Consistent marginals for the spin-(1, ½) XXZ chain with rhombic anisotropy

Each cell n ∈ ℤ has spins aₙ and bₙ of lengths 1 and ½ (ħ = 1), and

H = Σₙ [aˣₙbˣₙ + aʸₙbʸₙ + bˣₙaˣₙ₊₁ + bʸₙaʸₙ₊₁ + 1.5 (aᶻₙbᶻₙ + bᶻₙaᶻₙ₊₁) − 0.1 [(aˣₙ)² − (aʸₙ)²]].

Bound the ground-state energy per cell, e, by requiring a cluster's density matrix to look translation invariant.

Gaps and percentages come from the printed, rounded numbers, unless stated otherwise.

On the consecutive sites a₁, b₁, a₂, b₂, a₃ (written a₁…a₃), sharing each term equally among its copies gives

K = (1/2) (aˣ₁bˣ₁ + aʸ₁bʸ₁ + aˣ₂bˣ₂ + aʸ₂bʸ₂ + bˣ₁aˣ₂ + bʸ₁aʸ₂ + bˣ₂aˣ₃ + bʸ₂aʸ₃) + (3/4) (aᶻ₁bᶻ₁ + aᶻ₂bᶻ₂ + bᶻ₁aᶻ₂ + bᶻ₂aᶻ₃) − (1/30) [(aˣ₁)² − (aʸ₁)² + (aˣ₂)² − (aʸ₂)² + (aˣ₃)² − (aʸ₃)²],

whose translates add up to H. The sectors of K begin at −1.86093 for even parity of the number of steps down from all spins up and −1.730 for odd. So e ≥ −1.8610 (bounds are verified and rounded outwards). Averaged over translations, the true state has the same reduced density matrix (marginal) on a₁b₁a₂ and a₂b₂a₃, and minimizing ⟨K⟩ under that condition raises the bound to −1.8384. To see what matters, each row below requires one more operator to have the same mean on all its copies in the cluster. Each was picked for its gain and simplicity, from up to 13 tried at that step.

operator | copies' means in the previous optimal density matrix | e ≥ | part of the full gain so far | lost if only this row is dropped (from unrounded values)
aᶻₙbᶻₙ | −0.408, −0.386 | −1.8592 | 8% | 35%
bᶻₙaᶻₙ₊₁ | −0.379, −0.414 | −1.8539 | 31% | 13%
(aˣₙ)² − (aʸₙ)² | 0.28, 0.08, 0.28 | −1.8484 | 56% | 2%
aᶻₙbᶻₙ(aᶻₙ₊₁)² | −0.395, −0.411 | −1.8452 | 70% | 11%
(aᶻₙ)²bᶻₙaᶻₙ₊₁ | −0.403, −0.388 | −1.8427 | 81% | 0.8%
aˣₙbˣₙ(aˣₙ₊₁)² | −0.169, −0.152 | −1.8414 | 87% | 9%
(aᶻₙ)² | 0.890, 0.881, 0.884 | −1.8407 | 90% | 3%

The multipliers of these conditions add terms that cancel between translates. Rounded, they give the certificate

K′ = 0.5 (aˣ₁bˣ₁ + aʸ₁bʸ₁) + 0.5 (aˣ₂bˣ₂ + aʸ₂bʸ₂) + 0.5 (bˣ₁aˣ₂ + bʸ₁aʸ₂) + 0.5 (bˣ₂aˣ₃ + bʸ₂aʸ₃) + 0.3 aᶻ₁bᶻ₁ + 1.2 aᶻ₂bᶻ₂ + 1.02 bᶻ₁aᶻ₂ + 0.48 bᶻ₂aᶻ₃ − 0.05 [(aˣ₁)² − (aʸ₁)²] − 0.05 [(aˣ₂)² − (aʸ₂)²] + 0.61 aᶻ₁bᶻ₁(aᶻ₂)² − 0.61 aᶻ₂bᶻ₂(aᶻ₃)² − 0.15 (aᶻ₁)²bᶻ₁aᶻ₂ + 0.15 (aᶻ₂)²bᶻ₂aᶻ₃ − 0.24 aˣ₁bˣ₁(aˣ₂)² + 0.24 aˣ₂bˣ₂(aˣ₃)² + 0.2 (aᶻ₁)² − 0.06 (aᶻ₂)² − 0.14 (aᶻ₃)².

The sectors of K′ begin at −1.84201 for even parity and −1.834 for odd. So e ≥ −1.8421. The last row's −1.8407 uses the multipliers before rounding, and the full −1.8384 uses all the conditions, in separate certificates.

Matrix-product states of bond dimension χ give e ≤ −1.8225 (χ = 2) and −1.8258 (χ = 4 to 32). The best product state found has −1.5033, so the correlation energy is about 0.3225. The table's three lower bounds impose no condition, equal means for the terms of H, and equal marginals. The gap from the third to −1.8258 is given relative to the correlation energy.

best cluster tried of each length | states | no condition | terms of H | marginals | gap | time
a₁b₁a₂ | 18 | −1.888 | −1.888 | −1.888 | 19% | 0.03 s
a₁…b₂ | 36 | −1.992 | −1.877 | −1.874 | 15% | 0.04 s
a₁…a₃ | 108 | −1.8610 | −1.8483 | −1.8384 | 3.9% | 0.1 s
a₁…b₃ | 216 | −1.911 | −1.838 | −1.8297 | 1.2% | 0.3 s
b₁…b₄ | 432 | −1.952 | −1.8346 | −1.8281 | 0.71% | 3 s

Hence −1.8281 ≤ e ≤ −1.8258. The lower bound comes from the marginals on b₁…b₄, by a separate certificate that is not printed. On b₁…b₄, operators outside H close 74% of the gap left at −1.8346.

uncertified mean (a selection) | optimum on 5 spins | on 7 | trial state
aˣₙbˣₙ + aʸₙbʸₙ | −0.332 | −0.314 | −0.309
bˣₙaˣₙ₊₁ + bʸₙaʸₙ₊₁ | −0.332 | −0.314 | −0.309
aᶻₙbᶻₙ | −0.385 | −0.396 | −0.400
bᶻₙaᶻₙ₊₁ | −0.385 | −0.396 | −0.400
(aˣₙ)² − (aʸₙ)² | 0.203 | 0.111 | 0.074
aᶻₙbᶻₙ(aᶻₙ₊₁)² | −0.379 | −0.396 | −0.401
(aᶻₙ)²bᶻₙaᶻₙ₊₁ | −0.379 | −0.396 | −0.401
aˣₙbˣₙ(aˣₙ₊₁)² | −0.170 | −0.117 | −0.097

The optimum has entropy 0.03 bits on a₁…a₃ but 1.53 on a₁b₁a₂, a drop that no translation-invariant state can have. On b₁…b₄ the drop is 0.39 bits.

With coefficient g on O = (aˣₙ)² − (aʸₙ)², equal marginals within a₁…b₃ and freshly optimized trial states with χ ≤ 16 give:

g | e ≥ | e ≤ | product state | gap | ⟨O⟩ at the optimum | in the trial state
−0.05 | −1.8258 | −1.8230 | −1.5008 | 0.87% | 0.046 | 0.037
−0.1 | −1.8297 | −1.8258 | −1.5033 | 1.2% | 0.116 | 0.074
−0.15 | −1.8370 | −1.8305 | −1.5075 | 2.0% | 0.172 | 0.111
−0.2 | −1.8468 | −1.8369 | −1.5133 | 3.1% | 0.217 | 0.147
−0.3 | −1.873 | −1.855 | −1.530 | 5.5% | 0.286 | 0.215